Enclosing the natural occupation numbers of PbSe

PbSe has a bond of 2.43 Å, with z pointing from Pb to Se. Ĥ is the Coulomb Hamiltonian of 10 electrons (46 more are frozen) in 8 orbitals: 10σ² 11σ² 12σ² 6π⁴ of Hartree–Fock (RHF) in def2-TZVP (whose core potential replaces a further 60 electrons, not counted in the labels), and the span of their 3 most occupied MP2 natural virtuals. Its rounded integrals define a finite-basis problem, not the continuum one. Energies are in mEh, with totals counted from E(RHF) = −2591.734 Eh. The Fock levels are 10σ −831, 11σ −586, 12σ −334, 6π −317, 7π 103 and 13σ 262. Percentages are uncertified weights of vectors in excitations i → a of the RHF determinant (only the largest are listed).

ψ is the lowest of 328 ¹A₁ states (in C₂v), and n₁ ≥ … ≥ n₈ are the eigenvalues of its spin-summed one-electron density matrix. Given sharp floors L under its energy and β under the next level, bound them from the energies E and occupations of trial states φ: the normalized Møller–Plesset wavefunctions through a given order. Bounds are rounded outwards. Widths are taken from the printed bounds; other table entries, intermediate steps and diagnostics use unrounded values.

As an exception, sums of occupations come from their rounded bounds. The margin (±) from Weyl's inequality is rounded up.

The second ¹A₁ level (93% 6π → 7π), rounded down, is β = 127. A verified Cholesky factorization of Ĥ − β plus a rank-one term proves that only ψ lies below it (this step needs the whole matrix, and is not timed below). A converged Temple bound gives L ≈ −63.868. By Eckart, the angle between φ and ψ has sin²θ ≤ (E − L)/(β − L). Half of any orbital's occupation is a probability, sin²α, and no measurement separates two states by more than their angle, so α moves by at most θ. By min–max this holds for each n_k.

Order 2 lies 2.0866 above L, so θ ≤ arcsin √(2.0866/190.868) ≈ 0.1048. Its n₆ = 0.0462 has α = 0.1526, so ψ's lies between 2 sin²(0.1526 − θ) and 2 sin²(0.1526 + θ), in [0.004, 0.130]. Its n₅ = 1.9584 has α = 1.4260, so ψ's lies between 2 sin²(1.4260 − θ) and 2 sin²(1.4260 + θ), in [1.878, 1.997]. Weyl's inequality with the trace distance gives only n₆ = 0.0462 ± 0.210, which does not even prove it positive. The last column divides by the uncertified true n₆ = 0.0561.
φ | dimension | ms to find φ | E − L | θ ≤ | true θ (uncertified) | n₅ of φ | of ψ | n₆ of φ | of ψ | width/n₆
RHF | 1 | <0.1 | 63.9 | 0.617 | 0.28 | 2 | [1.330, 2] | 0 | [0, 0.670] | 12
order 1 | 44 | 0.2 | 8.26 | 0.210 | 0.10 | 1.9640 | [1.772, 2] | 0.0393 | [0, 0.236] | 4.2
order 2 | 251 | 0.3 | 2.09 | 0.105 | 0.048 | 1.9584 | [1.878, 1.997] | 0.0462 | [0.004, 0.130] | 2.2
order 3 | 328 | 0.3 | 0.611 | 0.0566 | 0.027 | 1.9515 | [1.910, 1.981] | 0.0537 | [0.023, 0.097] | 1.3
order 4 | 328 | 0.4 | 0.188 | 0.0314 | 0.014 | 1.9518 | [1.930, 1.970] | 0.0535 | [0.035, 0.076] | 0.73
order 6 | 328 | 0.4 | 0.0158 | 0.00911 | 0.0040 | 1.9500 | [1.944, 1.956] | 0.0554 | [0.049, 0.062] | 0.23
order 8 | 328 | 0.5 | 0.000947 | 0.00223 | 0.0011 | 1.9495 | [1.9480, 1.9509] | 0.0560 | [0.0544, 0.0575] | 0.055

With order 8's θ ≤ 0.00223:
occupation | φ's natural orbital | in φ | α | in ψ
n₁ | 99% 10σ | 1.9970 | 1.5322 | [1.99667, 1.99736]
n₂ | 93% 11σ | 1.9908 | 1.5029 | [1.9901, 1.9914]
n₃ | 92% 12σ | 1.9627 | 1.4338 | [1.9614, 1.9639]
n₄, n₅ | 100% 6π | 1.9495 | 1.4111 | [1.9480, 1.9509]
n₆, n₇ | 100% 7π | 0.0560 | 0.1681 | [0.0544, 0.0575]
n₈ | 100% 13σ | 0.0387 | 0.1395 | [0.0374, 0.0400]

The weak occupations, from n₆ on, add up to [0.1462, 0.1550], while 10 less the others gives [0.145, 0.156]. Between 0.02 and 1.98, a common rule for choosing active orbitals, lie n₃ to n₈, and provably no others. Lowering L by 0.1 would widen n₆ to [0.041, 0.073], by 1 to [0.018, 0.114] and by 10 to [0, 0.294].

Varying Pb–Se, with new orbitals, order 8 gives:
Pb–Se | E − L | β − L | θ ≤ | n₅ of φ | of ψ | n₆ of φ | of ψ
2.10 Å | 6.47×10⁻⁵ | 249 | 0.000511 | 1.9636 (6π) | [1.96329, 1.96384] | 0.0423 (7π) | [0.04198, 0.04257]
2.43 Å | 0.000947 | 191 | 0.00223 | 1.9495 (6π) | [1.9480, 1.9509] | 0.0560 (7π) | [0.0544, 0.0575]
2.80 Å | 2.08 | 140 | 0.123 | 1.9320 (6π) | [1.816, 1.993] | 0.0730 (7π) | [0.009, 0.192]
3.30 Å | 0.961 | 140 | 0.0830 | 1.8719 (12σ) | [1.779, 1.941] | 0.1310 (13σ) | [0.061, 0.225]
3.90 Å | 0.0139 | 111 | 0.0112 | 1.8650 (12σ) | [1.853, 1.876] | 0.1585 (13σ) | [0.146, 0.171]